First stop band for sound in a laminate of three layers

Longitudinal waves cross an infinite laminate of period 1, obeying −(p u′)′ = λ w u with λ = (2πν)². Its layers have thicknesses d = 0.2, 0.1 and 0.7, moduli p = 10, 20 and 20, and densities w = 5, 1.5 and 5. Bound the frequencies ν₁ and ν₂ at the edges of the first gap.

Bounds are rounded outwards (lower ones down, upper ones up). Percentages come from the printed numbers, and those after “at least” are rounded down.

The edges are the two lowest antiperiodic eigenvalues λⱼ = 1/xⱼ, and by Hadamard's theorem the period's transfer matrix has (2 + tr T)/4 = Π(1 − λxⱼ). A layer with r = d/p, m = wd and φ² = λrm multiplies (u, pu′) by [[cos φ, r sin φ/φ], [−λm sin φ/φ, cos φ]]. The running product T is a power series with exact rational coefficients, shown here cut short and rounded:

through layer | r | m | T₁₁ | T₁₂ | T₂₁ | T₂₂
1 | 0.02 | 1 | 1 − 0.01λ + 1.6667×10⁻⁵λ² | 0.02 − 6.6667×10⁻⁵λ | −λ + 0.0033333λ² | 1 − 0.01λ + 1.6667×10⁻⁵λ²
2 | 0.005 | 0.15 | 1 − 0.015375λ + 3.7732×10⁻⁵λ² | 0.025 − 0.00012479λ | −1.15λ + 0.0052271λ² | 1 − 0.013375λ + 3.0815×10⁻⁵λ²
3 | 0.035 | 3.5 | 1 − 0.116875λ + 0.0026094λ² | 0.06 − 0.0028388λ | −4.65λ + 0.20094λ² | 1 − 0.162125λ + 0.0036985λ²

The full, unrounded product has
(2 + tr T)/4 ≈ 1 − 0.06975 λ + 0.001576988 λ² − 1.421642×10⁻⁵ λ³ + 6.859012×10⁻⁸ λ⁴ − 2.057599×10⁻¹⁰ λ⁵ + …

The xⱼ are the Green's operator's eigenvalues, all positive, and Newton's identities give its traces sₙ = Σ xⱼⁿ:
s₁ = Σr Σm/4 = 0.06×4.65/4 = 0.06975
s₂ ≈ 0.06975 s₁ − 0.001576988 × 2 ≈ 0.001711087
s₃ ≈ 0.06975 s₂ − 0.001576988 s₁ + 1.421642×10⁻⁵ × 3 ≈ 5.200267×10⁻⁵
s₄ ≈ 0.06975 s₃ − 0.001576988 s₂ + 1.421642×10⁻⁵ s₁ − 6.859012×10⁻⁸ × 4 ≈ 1.646057×10⁻⁶
s₅ ≈ 0.06975 s₄ − 0.001576988 s₃ + 1.421642×10⁻⁵ s₂ − 6.859012×10⁻⁸ s₁ + 2.057599×10⁻¹⁰ × 5 ≈ 5.337506×10⁻⁸

Since x₁ ≤ s₁, ν₁ ≥ 0.602 (Lyapunov, Krein). The ratio sₙ/sₙ₋₁ bounds x₁ from below, being a weighted mean of the xⱼ. Likewise the roots of (s₃ − xs₂)(s₅ − xs₄) = (s₄ − xs₃)² are Ritz values, and bound x₁ and x₂ from below. From these s₂ to s₅, x² − 0.0510382x + 0.000589138 ≈ 0, so x₁ ≥ 0.033398 and x₂ ≥ 0.0176. Each leaves less of s₅ for the other: x₁⁵ + x₂⁵ ≤ s₅, with x₂ ≤ x₁, gives x₁ ≤ 0.034888 and x₂ ≤ 0.0260. The exact traces confirm all four. Without rounding, in terms of ν = 1/(2π√x), and ending at other traces, against a true gap of about 0.19802 (uncertified, from the roots of 2 + tr T):

last trace | ν₁ | ν₂ | share of the gap proved
1 | ≥ 0.602 | ≥ 0.852 | none
2 | [0.782, 1.017] | ≥ 0.930 | none
3 | [0.823, 0.913] | ≥ 0.937 | 12.1%
4 | [0.840, 0.892] | [0.952, 2.244] | 30.3%
5 | [0.852, 0.871] | [0.987, 1.199] | 58.6%
6 | [0.8584, 0.8610] | [1.037, 1.075] | 88.9%
7 | [0.85937, 0.85962] | [1.0543, 1.0598] | 98.3%
8 | [0.859462, 0.859485] | [1.05706, 1.05779] | 99.8%
9 | [0.8594708, 0.8594728] | [1.057434, 1.057533] | 99.97%

Nine traces take 11 ms and forbid 0.8594728 < ν < 1.057434, a band 21% as wide as its central frequency. By their upper bounds, the two edges supply at least 49% and 32% of s₁, and 77% and 22% of s₃. The travel time is Σ√(rm) ≈ 0.1414 + 0.02739 + 0.3500, so Bragg's condition gives ν ≈ 0.964, inside the gap.